Moment hierarchy for the spin-5/2 Heisenberg model on a six-coordinated trigonal net, J = (1, −1)

Spins 5/2 sit on an infinite six-coordinated trigonal net. Its 3D cell has six sites (A1 to A6), and A5(0,0,2) is A5 shifted by (0,0,2) cells. Each cell's 18 bonds form two symmetry classes:
class 1, J₁ = 1: A1–A2, A1–A5, A2–A5(0,0,2), A3–A4(0,0,1), A3–A6(0,0,−1), A4–A6 (making chains)
class 2, J₂ = −1: A1–A3, A1–A3(1,0,0), A1–A4, A1–A4(0,−1,0), A2–A3(0,−1,0), A2–A3(1,0,1), A2–A6, A2–A6(0,−1,0), A4–A5(−1,0,0), A4–A5(0,1,1), A5–A6(0,0,−1), A5–A6(1,0,−1) (making a connected net)
H = Σ J Sᵢ·Sⱼ counts each bond once, with ħ = 1. Bound the ground-state energy per site, e.

Bounds and proved ranges are rounded outwards (lower ends down, upper ends up), and a tiny safety margin can shift even round values. Gaps and percentages come from the printed numbers.

Let c₁, c₂ be the means of ⟨S·S⟩ over each class. Then e = c₁ − 2c₂. Adding angular momenta shows −c₂ ≥ −25/4 on a bond and 2c₁ ≥ −15 on a two-arm star (A1, A2, A5). Multiplying by 2 and 0.5 and summing gives e ≥ −20.0000.

Any state bounds e from above. These repeat a unit along the given cell vectors, perhaps with commuting or disjoint gates on top, so that interval arithmetic can evaluate them on the infinite lattice.
optimized unit | repeated by | e ≤
24 unentangled spins | (1,1,2) (1,0,−1) (0,1,−1) | −15.0888
24 spins with 72 commuting gates exp(−iθSᶻSᶻ), one a bond, in local axes | (1,1,2) (1,0,−1) (0,1,−1) | −15.3677
four 6-site clusters | (1,1,2) (1,0,−1) (0,1,−1) | −15.2981
four 6-site clusters joined by twelve 2-site gates | (1,1,2) (1,0,−1) (0,1,−1) | −15.3704

The matrix ⟨P†Q⟩ over any list of operators is positive semidefinite in every state. A ground state averaged over symmetries keeps its energy, so entries can be equated under translations and 12 point operations, and many vanish or coincide by spin symmetries and time reversal. Optimizing over the remaining entries, or moments, is a semidefinite program, whose dual certificate is verified in interval arithmetic. The list is centred on A1, with 1 included, and reach is the sum of an operator's sites' distances from the centre, in bonds. For example, with A1, A2, A3 as sites 0 to 2, the matrix's real part, summed over components, includes
P \ Q | S₀ | S₁ | S₂ | iS₀×S₁ | iS₀×S₂
S₀ | 35/4 | c₁ | c₂ | −c₁ | −c₂
S₁ | c₁ | 35/4 | ⟨S₁·S₂⟩ | c₁ | 0
S₂ | c₂ | ⟨S₁·S₂⟩ | 35/4 | 0 | c₂
iS₀×S₁ | −c₁ | c₁ | 0 | 1225/16 − c₁ − ⟨(S₀·S₁)²⟩ | (35/4)⟨S₁·S₂⟩ − Re⟨(S₀·S₁)(S₀·S₂)⟩
iS₀×S₂ | −c₂ | 0 | c₂ | (35/4)⟨S₁·S₂⟩ − Re⟨(S₀·S₁)(S₀·S₂)⟩ | 1225/16 − c₂ − ⟨(S₀·S₂)²⟩

rung | operators added (how many) | moments | e ≥ | relative gap to −15.3704 | uncertified c₁, c₂ | seconds
1 | Sᵢ to reach 1 (7) | 11 | −26.2501 | 71% | −8.75, 8.75 | <0.1
2 | Sᵢ to reach 2 (33) | 72 | −21.6299 | 41% | −8.28, 6.68 | <0.1
3 | Sᵢ·Sⱼ on bonds to reach 1 (6) | 83 | −21.6299 | 41% | −8.28, 6.68 | <0.1
4 | Sᵢ×Sⱼ on bonds to reach 1 (6) | 83 | −16.4033 | 6.7% | −6.70, 4.85 | <0.1
5 | rank-2 SᵢSⱼ on bonds to reach 1 (6) | 83 | −16.4033 | 6.7% | −6.70, 4.85 | <0.1
6 | products of spins two steps apart to reach 2 (123) | 879 | −16.1244 | 4.9% | −6.59, 4.76 | 0.5
7 | three-spin products to reach 2 (60) | 1026 | −16.0680 | 4.5% | −6.59, 4.74 | 0.9
8 | Sᵢ to reach 3 (99); Sᵢ×Sⱼ on bonds to reach 3 (36); products of spins two steps apart to reach 3 (189) | 4277 | −15.9267 | 3.6% | −6.50, 4.72 | 28
Rank 2 is the symmetric traceless part of the tensor product, and pairs two steps apart get all three products. Three-spin products live on connected triples, as Sᵢ(Sⱼ·Sₖ) and Sᵢ·(Sⱼ×Sₖ). The levels of a bond require −c₂ ≥ −6.25, but rungs 1, 2 and 3 have −8.75, −6.68 and −6.68. Rung 4 has −4.85. Here and below, a list inherits the bound of any list that it contains, where that is higher than its own solve gave.

Starting from rung 7's −16.0680, each group of operators is either dropped or extended by one shell, and the extensions' gains were used to choose rung 8:
operators | e ≥ if dropped | next reach (how many) | moments | e ≥ if extended
Sᵢ | −16.2570 | 3 (99) | 2653 | −15.9651
Sᵢ·Sⱼ on bonds | −16.0892 | 3 (36) | 1553 | −16.0551
Sᵢ×Sⱼ on bonds | −16.2577 | 3 (36) | 2056 | −16.0064
rank-2 SᵢSⱼ on bonds | −16.0680 | 3 (36) | 2535 | −16.0680
products of spins two steps apart | −16.3068 | 3 (189) | 1920 | −16.0290
three-spin products | −16.1244 | not run | – | –
Dropping products of spins two steps apart costs most, 0.2388 or 34% of that rung's gap. Of the extensions that were run, that of Sᵢ gains most, 0.1029 or 15% of that rung's gap.

Rung 8 raises the −20.0000 worked out above to −15.9267, with a separate certificate that isn't printed. So −15.9267 ≤ e ≤ −15.3704, which is 0.2816 to 0.8379 below the unentangled state's −15.0888. Minimizing and maximizing a mean under rung 7 and e ≤ −15.3704 bounds it too.
symmetry-averaged mean | rung 8, uncertified | best trial state | proved range
c₁ | −6.496 | −6.705 | −7.174 to −5.005
c₂ | 4.715 | 4.333 | 4.098 to 5.183
S·S on A1–A2(0,0,−1) (2 steps) | 0.944 | not run | −0.607 to 2.405
S·S on A1–A6 (2 steps) | −3.359 | not run | −5.240 to −1.290
S·S on A1–A6(1,0,0) (3 steps) | 4.693 | not run | 2.442 to 5.427
S·S on A1–A1(0,0,1) (3 steps) | −2.770 | not run | −6.516 to 1.796
S·S on A1–A2(0,−1,−1) (4 steps) | 6.169 | not run | not run

At other values of the spin S, rung 7 and a state with commuting gates, its repeating unit and angles chosen afresh for each row, give these bounds, beside the rung's uncertified means, all divided by S²:
S | e/S² ≥ | e/S² ≤ | relative gap | c₁ | c₂ | S·S on A1–A2(0,0,−1)
1/2 | −3.0451 | −2.6735 | 14% | −1.60 | 0.72 | 0.13
1 | −2.7437 | −2.5317 | 8.4% | −1.24 | 0.75 | 0.15
3/2 | −2.6457 | −2.4902 | 6.2% | −1.13 | 0.76 | 0.15
2 | −2.5985 | −2.4704 | 5.2% | −1.08 | 0.76 | 0.15
3 | −2.5530 | −2.4511 | 4.2% | −1.04 | 0.76 | 0.15